# Turning a rounded numerical certificate into a proof: one F–F σ bond and two lone pairs of F₂ at 2.00 Å

F₂, with its nuclei 2.00 Å apart along z. We keep 6 electrons in 4 localized RHF/cc-pVTZ orbitals, and freeze the other 12. Filled in the mean field: 1 = py(F1), 2 = px(F2), 3 = σ(F1–F2). Empty: 4 = σ*(F1–F2).

H = Σ h_pq E_pq + ½ Σ (pq|rs) (E_pq E_rs − δ_qr E_ps), where E_pq = a†_p↑ a_q↑ + a†_p↓ a_q↓. It is defined by these rounded integrals, in units of 10 millihartree, with h_pq = h_qp and (pq|rs) = (qp|rs) = (rs|pq). Any others are zero.
h11 = −323, h22 = −323, h33 = −329, h44 = −326
(11|11) = 93, (11|22) = 25, (11|33) = 53, (11|44) = 56, (22|22) = 93, (22|33) = 53, (22|44) = 56, (33|33) = 58, (33|44) = 60, (44|44) = 63
(13|13) = 2, (14|14) = 2, (23|23) = 2, (24|24) = 2, (34|34) = 29
(11|34) = 27, (22|34) = −27
(13|14) = 2, (23|24) = −2

Proved bounds are rounded outwards, and the gaps between them come from the printed numbers. Means, estimates and other approximate numbers below are rounded one at a time, so a list of them can miss its exact total in the last digit, and one that shows as zero may just be small.

Let E be the lowest energy of 6 electrons with total spin 0. A numerical solver can find a sum of squares that nearly equals H − L, but its output is inexact, so it proves nothing as it stands. The aim is to repair it while giving up as little of L as possible. We keep very few digits here, so that the cost of each step shows.

## A trial state

H is small enough to diagonalize numerically, so we use the ground state and its energy to choose a short trial state, allowing up to nine configurations and 30 determinants in all. For an upper bound, mix these configurations, where |2220⟩ means a†_1↑ a†_1↓ a†_2↑ a†_2↓ a†_3↑ a†_3↓ acting on the vacuum, and so on:
φ1 = |2220⟩
φ2 = |2202⟩
The determinant |2220⟩ has the energy −2·323 − 2·323 − 2·329 + 93 + 93 + 58 + 4·25 + 4·53 + 4·53 − 2·2 − 2·2 = −1190. By the Slater–Condon rules, the lower triangle of ⟨φi|H + 1190|φj⟩ is
φ1: 0
φ2: 29, 35
Take ψ = 20 φ1 − 11 φ2. Then ⟨ψ|H + 1190|ψ⟩ = −8525 and ⟨ψ|ψ⟩ = 521, so E ≤ −1190 − 8525/521 ≤ −1206.36.

## The solver's answer

Let e_pqrs = E_pq E_rs − δ_qr E_ps, n_p = E_pp and T_pq = E_pq + E_qp, with numbers in place of subscripts, as in e1123, let N count the electrons, and let S² be the square of their total spin. P_pp = a_p↓ a_p↑ and P_pq = a_q↓ a_p↑ + a_p↓ a_q↑ remove singlet pairs. R_pq = (√2 a_q↑ a_p↑, a_q↓ a_p↑ + a_q↑ a_p↓, √2 a_q↓ a_p↓) removes a triplet pair. S_pq = ½ a_p† σ a_q, with σ the Pauli matrices, is a spin vector. Products of vectors are summed over their components. We give the solver a small penalty, refined over three runs, that favours using fewer operators. Here we let the solver use only one-electron operators and the adjoints of the P and R. The solver says that H − L ≈ Σ G_XY X†Y + Z, with L = −1206.4, where
Z = (N − 6)(−180.6 + 21.2 n1 + 21.2 n2 + 28.9 n3 + 31.4 n4) + 0.1 S²
vanishes on the states in question. G should be positive semidefinite, which would make the first part a sum of squares. It has these blocks, shown by their lower triangles.

Block 1:
P11†: 33.5
P22†: 0.1, 33.5
P33†: 2.1, 2.1, 0.3
P44†: 1.9, 1.9, 0.2, 0.2
P34†: 2, −2, 0, 0, 0.2

Block 2:
P13†: 2.9
P14†: 3, 3.1

Block 3:
P23†: 2.9
P24†: −3, 3.1

Block 4:
R13†: 0.9
R14†: 1, 1.1

Block 5:
R23†: 0.9
R24†: −1, 1.1

Block 6:
R34†: 1.2

Block 7:
n1: 8.6
n2: −8.6, 8.6
E34: 14.3, −14.3, 23.5
E43: 8, −8, 13.2, 7.4

Block 8:
E13: 0.5
E14: −0.4, 0.4

Block 9:
E23: 0.5
E24: 0.4, 0.4

Block 10:
S13: 1.6
S14: −1.5, 1.5
S31: 0.1, −0.1, 0

Block 11:
S23: 1.6
S24: 1.5, 1.5
S32: 0.1, 0.1, 0

Block 12:
S34: 2.7
S43: −1.5, 0.9

## What is wrong with it

First, the identity isn't exact. To find the error ε = H − L − Z − Σ G X†Y, put everything in normal order, using
P_pr†P_qs = e_pqrs + e_psrq, halved for each P with two equal indices
R_pr†R_qs = e_pqrs − e_psrq
E_qp†E_rs = e_pqrs + δ_qr E_ps
S_qp†S_rs = ¾ δ_qr E_ps − ¼ e_pqrs − ½ e_psrq
The adjoints of P and R give the same two-electron terms, along with one-electron terms and constants from their commutators. An operator and its adjoint have the same mean in a real state, so we count them together. For example, here are a few coefficients in H, less those in Z and in each block that has them:
e1441: 2 + 0.1 − 3.1 + 1.1 − 0.4 + 0.375 = 0.075
e2234: −54 + 6 + 2 + 44.6 + 1.5 = 0.1
e2342: −4 + 6 − 2 − 0.8 + 0.75 = −0.05
e2442: 2 + 0.1 − 3.1 + 1.1 − 0.4 + 0.375 = 0.075
e3443: 29 + 0.1 − 0.2 + 1.2 − 30.9 + 0.9 = 0.1
Altogether,
ε = −0.3 + 0.425 E11 + 0.425 E22 − 0.15 E33 − 0.25 E44 + 0.025 e1111 − 0.15 e1122 − 0.05 e1133 − 0.1 e1134 − 0.1 e1212 + 0.1 e1221 + 0.05 e1313 − 0.15 e1314 + 0.05 e1341 + 0.1 e1414 + 0.075 e1441 + 0.025 e2222 − 0.05 e2233 + 0.1 e2234 + 0.05 e2323 + 0.15 e2324 − 0.05 e2342 + 0.1 e2424 + 0.075 e2442 + 0.025 e3333 + 0.15 e3344 + 0.15 e3434 + 0.1 e3443 + 0.075 e4444

Second, an optimal G has eigenvalues at zero, and rounding pushes some of them below it. The blocks' lowest eigenvalues, rounded down and checked exactly, are −0.04, −0.002, −0.002, −0.005, −0.005, 1.2, −0.118, 0.046, 0.046, −0.007, −0.007 and 0.05.

## The crudest repair

The mean of each E is at most 2 in size, and that of each e at most 4. Adding up the sizes of the coefficients gives ε ≥ −0.3 − 2·1.25 − 4·2.05 = −11. A block whose lowest eigenvalue is −η is at least −η Σ X†X, and each X†X is at most its largest eigenvalue:
block 1: Σ X†X ≤ 1 + 1 + 1 + 1 + 2 = 6
block 2: Σ X†X ≤ 2 + 2 = 4
block 3: Σ X†X ≤ 2 + 2 = 4
block 4: Σ X†X ≤ 6 + 6 = 12
block 5: Σ X†X ≤ 6 + 6 = 12
block 7: Σ X†X ≤ 4 + 4 + 2 + 2 = 12
block 10: Σ X†X ≤ 1.5 + 1.5 + 1.5 = 4.5
block 11: Σ X†X ≤ 1.5 + 1.5 + 1.5 = 4.5
So E ≥ −1206.4 − 11 − 6·0.04 − 4·0.002 − 4·0.002 − 12·0.005 − 12·0.005 − 12·0.118 − 4.5·0.007 − 4.5·0.007 = −1219.255.

## Using the number of pairs

That allows every term of ε to be as bad as the limits of 2 and 4 permit, all at once, although its mean in ψ is only about −0.08. A better way is to treat ε like a Hamiltonian. For a fixed number of particles it is a constant plus a sum over pairs, with its one-particle part shared among each particle's partners. So it is at least that constant, plus the number of singlet pairs times the lowest singlet eigenvalue of that two-particle matrix, and the same for triplets. Here the electrons form 6 singlet and 9 triplet pairs, and the 2 holes 1 and 0. With the eigenvalues rounded down,
by electrons, ε ≥ −0.3 − 6·0.14 − 9·0.096 = −2.004
by holes, ε ≥ −0.2 + 0.043 = −0.157

The same method applies to the sum of the terms −η Σ X†X, whose mean in ψ is about −1.22. By electrons, it is at least −0.376 − 6·0.322 − 9·0.021 = −2.497. By holes, it is at least −0.944 − 0.563 = −1.507. So E ≥ −1206.4 − 0.157 − 1.507 = −1208.064.

## Letting the pair blocks absorb the errors

An error only matters in the directions where G is nearly zero. Elsewhere G can absorb it for nothing. The blocks of P and R are themselves a two-particle matrix for electrons, and those of their adjoints are one for holes. So add ε, and the terms −η Σ X†X of all the other blocks, to one of these before taking its lowest eigenvalues.
With blocks 1, 2, 3, 4, 5 and 6, by holes, the sum is at least −1.144 − 0.115 = −1.259.
So E ≥ −1206.4 − 1.259 = −1207.659.

## Raising only the cheap diagonal entries

Adding η to every diagonal entry of a block costs η times the mean of Σ X†X. It may be cheaper to raise only the entries that its negative directions need, and among those to prefer an X†X with a small mean in ψ.
In block 7 the means are about 4.00, 4.00, 0.46 and 1.54. Adding 0.45 for E34 and 0.11 for E43 makes it positive.
In block 10 the means are about 0.00, 0.00 and 0.35. Adding 0.01 for S31 makes it positive.
In block 11 the means are about 0.00, 0.00 and 0.35. Adding 0.01 for S32 makes it positive.
With these in place of the terms in η, the sum by holes is at least −0.2 − 0.765 = −0.965. So E ≥ −1206.4 − 0.965 = −1207.365.

## Writing out the squares instead

Another way to make a block positive is to write it as explicit squares. Complete the square on its largest diagonal entry, round the coefficients, and repeat until only rounding errors are left. Squares are positive however they are rounded, and what is left of the block joins ε.
block 7: 23.5|E34 + 0.61 n1 − 0.61 n2 + 0.56 E43|²
block 10: 1.6|S13 − 0.94 S14 + 0.06 S31|²
block 11: 1.6|S23 + 0.94 S24 + 0.06 S32|²
With no terms in η, the sum by holes is then at least −0.2 + 0.09 = −0.11. So E ≥ −1206.4 − 0.11 = −1206.51.

## What each repair costs

| repair | loss from L, in millihartree |
| --- | --- |
| adding up the sizes | 129 |
| counting pairs | 16.6 |
| absorbing the errors | 12.6 |
| raising only the cheap entries | 9.65 |
| writing out the squares | 1.10 |

## Result

So −1206.51 ≤ E ≤ −1206.36 is proved for this Hamiltonian. The window is 0.15 wide (about 1.5 millihartree). Diagonalizing in floating point gives E ≈ −1206.39, which isn't part of the proof.

# The same method for one S–S σ bond and two lone pairs of disulfane with its S1–S2 bond stretched to 2.40 Å

Disulfane (H₂S₂, SMILES SS, with its heavy atoms numbered from the left), with its S1–S2 bond stretched from 2.04 to 2.40 Å. We keep 6 electrons in 4 atom-centred combinations of RHF/cc-pVDZ orbitals, and freeze the other 28. They are 1 = p(S1→S2), 2 = p(S2→S1), 3 = p(S1), 4 = p(S2). Only the Coulomb integrals (pp|qq) and the larger exchange integrals (pq|pq) are kept, and the mean field of the others is included in h. Off-diagonal elements of h that are smaller than 30 millihartree are dropped.

H = Σ h_pq E_pq + ½ Σ (pq|rs) (E_pq E_rs − δ_qr E_ps), where E_pq = a†_p↑ a_q↑ + a†_p↓ a_q↓. It is defined by these rounded integrals, in units of 5 millihartree, with h_pq = h_qp and (pq|rs) = (qp|rs) = (rs|pq). Any others are zero.
h11 = −422, h22 = −422, h33 = −384, h44 = −384, h12 = −30
(11|11) = 105, (11|22) = 59, (11|33) = 86, (11|44) = 47, (22|22) = 105, (22|33) = 47, (22|44) = 86, (33|33) = 94, (33|44) = 40, (44|44) = 94
(13|13) = 6, (24|24) = 6

Let E be the lowest energy of 6 electrons with total spin 0.

## A trial state

H is small enough to diagonalize numerically, so we use the ground state and its energy to choose a short trial state, allowing up to nine configurations and 30 determinants in all. For an upper bound, mix these configurations, where |↑↓22⟩ means a†_1↑ a†_2↓ a†_3↑ a†_3↓ a†_4↑ a†_4↓ acting on the vacuum, and so on:
φ1 = |↑↓22⟩ − |↓↑22⟩
φ2 = |2022⟩ + |0222⟩
φ3 = |2220⟩ + |2202⟩
The determinant |↑↓22⟩ has the energy −422 − 422 − 2·384 − 2·384 + 94 + 94 + 59 + 2·86 + 2·47 + 2·47 + 2·86 + 4·40 − 6 − 6 = −1453. By the Slater–Condon rules, the lower triangle of ⟨φi|H + 1453|φj⟩ is
φ1: 0
φ2: −120, 92
φ3: 0, 12, 114
Take ψ = 20 φ1 + 14 φ2 − φ3. Then ⟨ψ|H + 1453|ψ⟩ = −49390 and ⟨ψ|ψ⟩ = 1194, so E ≤ −1453 − 49390/1194 ≤ −1494.36.

## The solver's answer

The solver says that H − L ≈ Σ G_XY X†Y + Z, with L = −1494.38, where
Z = (N − 6)(−190.9 + 35.3 n1 + 35.3 n2 + 25.4 n3 + 25.4 n4 − 0.3 T12) − 7 S²
vanishes on the states in question. G should be positive semidefinite, which would make the first part a sum of squares. It has these blocks, shown by their lower triangles.

Block 1:
P11†: 1.2
P22†: 0.1, 1.2
P33†: 5.9, 2.4, 32.4
P44†: 2.4, 5.9, 21.2, 32.4
P12†: 0.3, 0.3, 1.7, 1.7, 0.1

Block 2:
P13†: 9.3
P23†: −0.1, 0

Block 3:
P14†: 0
P24†: −0.1, 9.3

Block 4:
R12†: 20.8

Block 5:
R13†: 10
R23†: 0.1, 0

Block 6:
R14†: 0
R24†: 0.1, 10

Block 7:
n1: 14.5
E12: −10, 6.9
E21: 10, −6.9, 6.9
n2: −14.5, 10, −10, 14.5
n3: 1.3, −0.9, 0.9, −1.3, 0.1
n4: −1.3, 0.9, −0.9, 1.3, −0.1, 0.1

Block 8:
S11: 4.4
S12: −6.3, 9.2
S21: 6.3, −9.2, 9.2
S22: −4.4, 6.3, −6.3, 4.4
S33: 0.3, −0.5, 0.5, −0.3, 0
S44: −0.3, 0.5, −0.5, 0.3, 0, 0

Block 9:
S13: 0.2
S23: 0.1, 0.1
S31: −0.1, 0, 0
S32: 2.3, 1.6, −0.7, 29.5

Block 10:
S14: 0.1
S24: 0.1, 0.2
S41: 1.6, 2.3, 29.5
S42: 0, −0.1, −0.7, 0

Block 11:
S34: 14.2
S43: 14.2, 14.2

## What is wrong with it

First, the identity isn't exact.
For example, here are a few coefficients in H, less those in Z and in each block that has them:
e1133: 86 − 64.2 − 9.3 − 10 − 2.6 + 0.15 + 0.1 = 0.15
e1144: 47 − 64.2 + 2.6 − 0.15 + 14.8 = 0.05
e1221: −7 − 0.1 + 20.8 − 13.8 + 0.2 = 0.1
e1331: 6 − 7 − 9.3 + 10 + 0.3 + 0.05 = 0.05
e2244: 86 − 64.2 − 9.3 − 10 − 2.6 + 0.15 + 0.1 = 0.15
Altogether,
ε = −0.42 − 0.075 E11 − 0.075 E22 − 0.125 E33 − 0.125 E44 + 0.15 e1111 + 0.15 e1133 + 0.05 e1144 − 0.1 e1212 + 0.1 e1221 − 0.05 e1313 + 0.05 e1323 + 0.05 e1331 + 0.1 e1332 + 0.05 e1424 + 0.1 e1441 + 0.1 e1442 + 0.15 e2222 + 0.05 e2233 + 0.15 e2244 + 0.1 e2332 − 0.05 e2424 + 0.05 e2442 + 0.05 e3333 + 0.1 e3344 + 0.1 e3434 + 0.1 e3443 + 0.05 e4444

Second, an optimal G has eigenvalues at zero, and rounding pushes some of them below it. The blocks' lowest eigenvalues, rounded down and checked exactly, are −0.05, −0.002, −0.002, 20.8, −0.001, −0.001, −0.035, −0.078, −0.054, −0.054 and 0.

## The crudest repair

Adding up the sizes of the coefficients gives ε ≥ −0.42 − 2·0.4 − 4·2 = −9.22. A block whose lowest eigenvalue is −η is at least −η Σ X†X, and each X†X is at most its largest eigenvalue:
block 1: Σ X†X ≤ 1 + 1 + 1 + 1 + 2 = 6
block 2: Σ X†X ≤ 2 + 2 = 4
block 3: Σ X†X ≤ 2 + 2 = 4
block 5: Σ X†X ≤ 6 + 6 = 12
block 6: Σ X†X ≤ 6 + 6 = 12
block 7: Σ X†X ≤ 4 + 2 + 2 + 4 + 4 + 4 = 20
block 8: Σ X†X ≤ 0.75 + 1.5 + 1.5 + 0.75 + 0.75 + 0.75 = 6
block 9: Σ X†X ≤ 1.5 + 1.5 + 1.5 + 1.5 = 6
block 10: Σ X†X ≤ 1.5 + 1.5 + 1.5 + 1.5 = 6
So E ≥ −1494.38 − 9.22 − 6·0.05 − 4·0.002 − 4·0.002 − 12·0.001 − 12·0.001 − 20·0.035 − 6·0.078 − 6·0.054 − 6·0.054 = −1505.756.

## Using the number of pairs

That allows every term of ε to be as bad as the limits of 2 and 4 permit, all at once, although its mean in ψ is only about −0.22. A better way is to treat ε like a Hamiltonian. Here the electrons form 6 singlet and 9 triplet pairs, and the 2 holes 1 and 0. With the eigenvalues rounded down,
by electrons, ε ≥ −0.42 − 6·0.056 − 9·0.13 = −1.926
by holes, ε ≥ 0.58 − 0.82 = −0.24

The same method applies to the sum of the terms −η Σ X†X, whose mean in ψ is about −0.85. By electrons, it is at least −0.34 − 6·0.117 − 9·0.046 = −1.456. By holes, it is at least −0.56 − 0.309 = −0.869. So E ≥ −1494.38 − 0.24 − 0.869 = −1495.489.

## Letting the pair blocks absorb the errors

The blocks of P and R are themselves a two-particle matrix for electrons, and those of their adjoints are one for holes. So add ε, and the terms −η Σ X†X of all the other blocks, to one of these before taking its lowest eigenvalues.
With blocks 1, 2, 3, 4, 5 and 6, by holes, the sum is at least 0.02 − 1.084 = −1.064.
So E ≥ −1494.38 − 1.064 = −1495.444.

## Raising only the cheap diagonal entries

In block 7 the means are about 1.33, 1.67, 1.67, 1.33, 4.00 and 4.00. Adding 0.01 for E12, 0.01 for E21, 0.04 for n3 and 0.04 for n4 makes it positive.
In block 8 the means are about 0.50, 0.25, 0.25, 0.50, 0.00 and 0.00. Adding 0.1 for S33 and 0.1 for S44 makes it positive.
In block 9 the means are about 0.75, 0.75, 0.00 and 0.00. Adding 0.01 for S13, 0.01 for S23 and 0.09 for S31 makes it positive.
In block 10 the means are about 0.75, 0.75, 0.00 and 0.00. Adding 0.01 for S14, 0.01 for S24 and 0.09 for S42 makes it positive.
With these in place of the terms in η, the sum by holes is at least 0.26 − 0.938 = −0.678. So E ≥ −1494.38 − 0.678 = −1495.058.

## Writing out the squares instead

block 7: 14.5|n1 − 0.69 E12 + 0.69 E21 − n2 + 0.09 n3 − 0.09 n4|²
block 8: 9.2|S12 − 0.68 S11 − S21 + 0.68 S22 − 0.05 S33 + 0.05 S44|²
block 9: 29.5|S32 + 0.08 S13 + 0.05 S23 − 0.02 S31|²
block 10: 29.5|S41 + 0.05 S14 + 0.08 S24 − 0.02 S42|²
With no terms in η, the sum by holes is then at least 0.58 − 0.661 = −0.081. So E ≥ −1494.38 − 0.081 = −1494.461.

## What each repair costs

| repair | loss from L, in millihartree |
| --- | --- |
| adding up the sizes | 56.9 |
| counting pairs | 5.55 |
| absorbing the errors | 5.32 |
| raising only the cheap entries | 3.39 |
| writing out the squares | 0.405 |

## Result

So, rounding outwards, −1494.47 ≤ E ≤ −1494.36 is proved for this Hamiltonian. The window is 0.11 wide (about 0.55 millihartree). Diagonalizing in floating point gives E ≈ −1494.38, which isn't part of the proof.

# The same method for one S–S σ bond and two lone pairs of disulfane with its S1–S2 bond stretched to 3.55 Å

Disulfane (H₂S₂, SMILES SS, with its heavy atoms numbered from the left), with its S1–S2 bond stretched from 2.04 to 3.55 Å. We keep 6 electrons in 4 atom-centred combinations of RHF/cc-pVDZ orbitals, and freeze the other 28. They are 1 = p(S1→S2), 2 = p(S2→S1), 3 = p(S1), 4 = p(S2). Only the Coulomb integrals (pp|qq) and the larger exchange integrals (pq|pq) are kept, and the mean field of the others is included in h.

H = Σ h_pq E_pq + ½ Σ (pq|rs) (E_pq E_rs − δ_qr E_ps), where E_pq = a†_p↑ a_q↑ + a†_p↓ a_q↓. It is defined by these rounded integrals, in units of 5 millihartree, with h_pq = h_qp and (pq|rs) = (qp|rs) = (rs|pq). Any others are zero.
h11 = −350, h22 = −350, h33 = −343, h44 = −343, h12 = −6
(11|11) = 93, (11|22) = 35, (11|33) = 83, (11|44) = 31, (22|22) = 93, (22|33) = 31, (22|44) = 83, (33|33) = 94, (33|44) = 28, (44|44) = 94
(13|13) = 5, (24|24) = 5

Let E be the lowest energy of 6 electrons with total spin 0.

## A trial state

H is small enough to diagonalize numerically, so we use the ground state and its energy to choose a short trial state, allowing up to nine configurations and 30 determinants in all. For an upper bound, mix these configurations, where |↑↓22⟩ means a†_1↑ a†_2↓ a†_3↑ a†_3↓ a†_4↑ a†_4↓ acting on the vacuum, and so on:
φ1 = |↑↓22⟩ − |↓↑22⟩
φ2 = |2022⟩ + |0222⟩
The determinant |↑↓22⟩ has the energy −350 − 350 − 2·343 − 2·343 + 94 + 94 + 35 + 2·83 + 2·31 + 2·31 + 2·83 + 4·28 − 5 − 5 = −1291. By the Slater–Condon rules, the lower triangle of ⟨φi|H + 1291|φj⟩ is
φ1: 0
φ2: −24, 116
Take ψ = 10 φ1 + 2 φ2. Then ⟨ψ|H + 1291|ψ⟩ = −496 and ⟨ψ|ψ⟩ = 208, so E ≤ −1291 − 496/208 ≤ −1293.38.

## The solver's answer

The solver says that H − L ≈ Σ G_XY X†Y + Z, with L = −1293.41, where
Z = (N − 6)(−197.4 + 31.7 n1 + 31.7 n2 + 22.3 n3 + 22.3 n4) + 0.6 S²
vanishes on the states in question. G should be positive semidefinite, which would make the first part a sum of squares. It has these blocks, shown by their lower triangles.

Block 1:
P11†: 0.8
P33†: 5, 33

Block 2:
P22†: 0.8
P44†: 5, 33

Block 3:
P13†: 6.7

Block 4:
P24†: 6.7

Block 5:
P34†: 0.6

Block 6:
R12†: 0.2

Block 7:
R13†: 1

Block 8:
R24†: 1

Block 9:
n1: 14.9
E12: −2.9, 0.6
E21: 2.9, −0.6, 0.6
n2: −13.8, 2.9, −2.9, 14.9
n3: 10.8, −2.2, 2.2, −11.3, 8.7
n4: −11.3, 2.2, −2.2, 10.8, −8.4, 8.7

Block 10:
E32: 0.6

Block 11:
E41: 0.6

Block 12:
S11: 0
S12: −0.2, 0.8
S21: 0.2, −0.8, 0.8
S22: 0, 0.2, −0.2, 0

## What is wrong with it

First, the identity isn't exact.
For example, here are a few coefficients in H, less those in Z and in each block that has them:
e1111: 46.5 − 31.25 − 0.4 − 14.9 = −0.05
e1122: 35 − 63.1 − 0.2 + 27.6 + 0.8 = 0.1
e1331: 5 + 0.6 − 6.7 + 1 = −0.1
e2222: 46.5 − 31.25 − 0.4 − 14.9 = −0.05
e3344: 28 − 44.3 − 0.6 + 16.8 = −0.1
Altogether,
ε = 0.21 − 0.15 E11 + 0.2 E12 − 0.15 E22 + 0.05 E33 + 0.05 E44 − 0.05 e1111 + 0.1 e1122 − 0.1 e1144 − 0.1 e1331 − 0.05 e2222 − 0.1 e2233 − 0.1 e2442 − 0.05 e3333 − 0.1 e3344 − 0.05 e4444

Second, an optimal G has eigenvalues at zero, and rounding pushes some of them below it. The blocks' lowest eigenvalues, rounded down and checked exactly, are 0.041, 0.041, 6.7, 6.7, 0.6, 0.2, 1, 1, −0.013, 0.6, 0.6 and −0.095.

## The crudest repair

Adding up the sizes of the coefficients gives ε ≥ 0.21 − 2·0.6 − 4·0.8 = −4.19. A block whose lowest eigenvalue is −η is at least −η Σ X†X, and each X†X is at most its largest eigenvalue:
block 9: Σ X†X ≤ 4 + 2 + 2 + 4 + 4 + 4 = 20
block 12: Σ X†X ≤ 0.75 + 1.5 + 1.5 + 0.75 = 4.5
So E ≥ −1293.41 − 4.19 − 20·0.013 − 4.5·0.095 = −1298.2875.

## Using the number of pairs

That allows every term of ε to be as bad as the limits of 2 and 4 permit, all at once, although its mean in ψ is only about −0.52. A better way is to treat ε like a Hamiltonian. Here the electrons form 6 singlet and 9 triplet pairs, and the 2 holes 1 and 0. With the eigenvalues rounded down,
by electrons, ε ≥ 0.21 − 6·0.168 − 9·0.122 = −1.896
by holes, ε ≥ −0.99 + 0.076 = −0.914

The same method applies to the sum of the terms −η Σ X†X, whose mean in ψ is about −0.32. By electrons, it is at least −6·0.037 − 9·0.037 = −0.555. By holes, it is at least −0.208 − 0.117 = −0.325. So E ≥ −1293.41 − 0.914 − 0.325 = −1294.649.

## Letting the pair blocks absorb the errors

The blocks of P and R are themselves a two-particle matrix for electrons, and those of their adjoints are one for holes. So add ε, and the terms −η Σ X†X of all the other blocks, to one of these before taking its lowest eigenvalues.
With blocks 1, 2, 3, 4, 5, 6, 7 and 8, by holes, the sum is at least −1.198 − 0.001 = −1.199.
So E ≥ −1293.41 − 1.199 = −1294.609.

## Raising only the cheap diagonal entries

In block 9 the means are about 1.04, 1.96, 1.96, 1.04, 4.00 and 4.00. Adding 0.02 for n1, 0.02 for E12, 0.02 for E21 and 0.02 for n2 makes it positive.
In block 12 the means are about 0.72, 0.03, 0.03 and 0.72. Adding 0.11 for S11 and 0.11 for S22 makes it positive.
With these in place of the terms in η, the sum by holes is at least −1.15 + 0.084 = −1.066. So E ≥ −1293.41 − 1.066 = −1294.476.

## Writing out the squares instead

block 9: 14.9|n1 − 0.19 E12 + 0.19 E21 − 0.93 n2 + 0.72 n3 − 0.76 n4|² + 2.01|n2 + 0.13 E12 − 0.13 E21 − 0.66 n3 + 0.13 n4|²
block 12: 0.8|S12 − 0.25 S11 − S21 + 0.25 S22|²
With no terms in η, the sum by holes is then at least 0.380324 − 0.909 = −0.528676. So E ≥ −1293.41 − 0.528676 = −1293.938676.

## What each repair costs

| repair | loss from L, in millihartree |
| --- | --- |
| adding up the sizes | 24.4 |
| counting pairs | 6.20 |
| absorbing the errors | 6.00 |
| raising only the cheap entries | 5.33 |
| writing out the squares | 2.64 |

## Result

So, rounding outwards, −1293.94 ≤ E ≤ −1293.38 is proved for this Hamiltonian. The window is 0.56 wide (about 2.8 millihartree). Diagonalizing in floating point gives E ≈ −1293.40, which isn't part of the proof.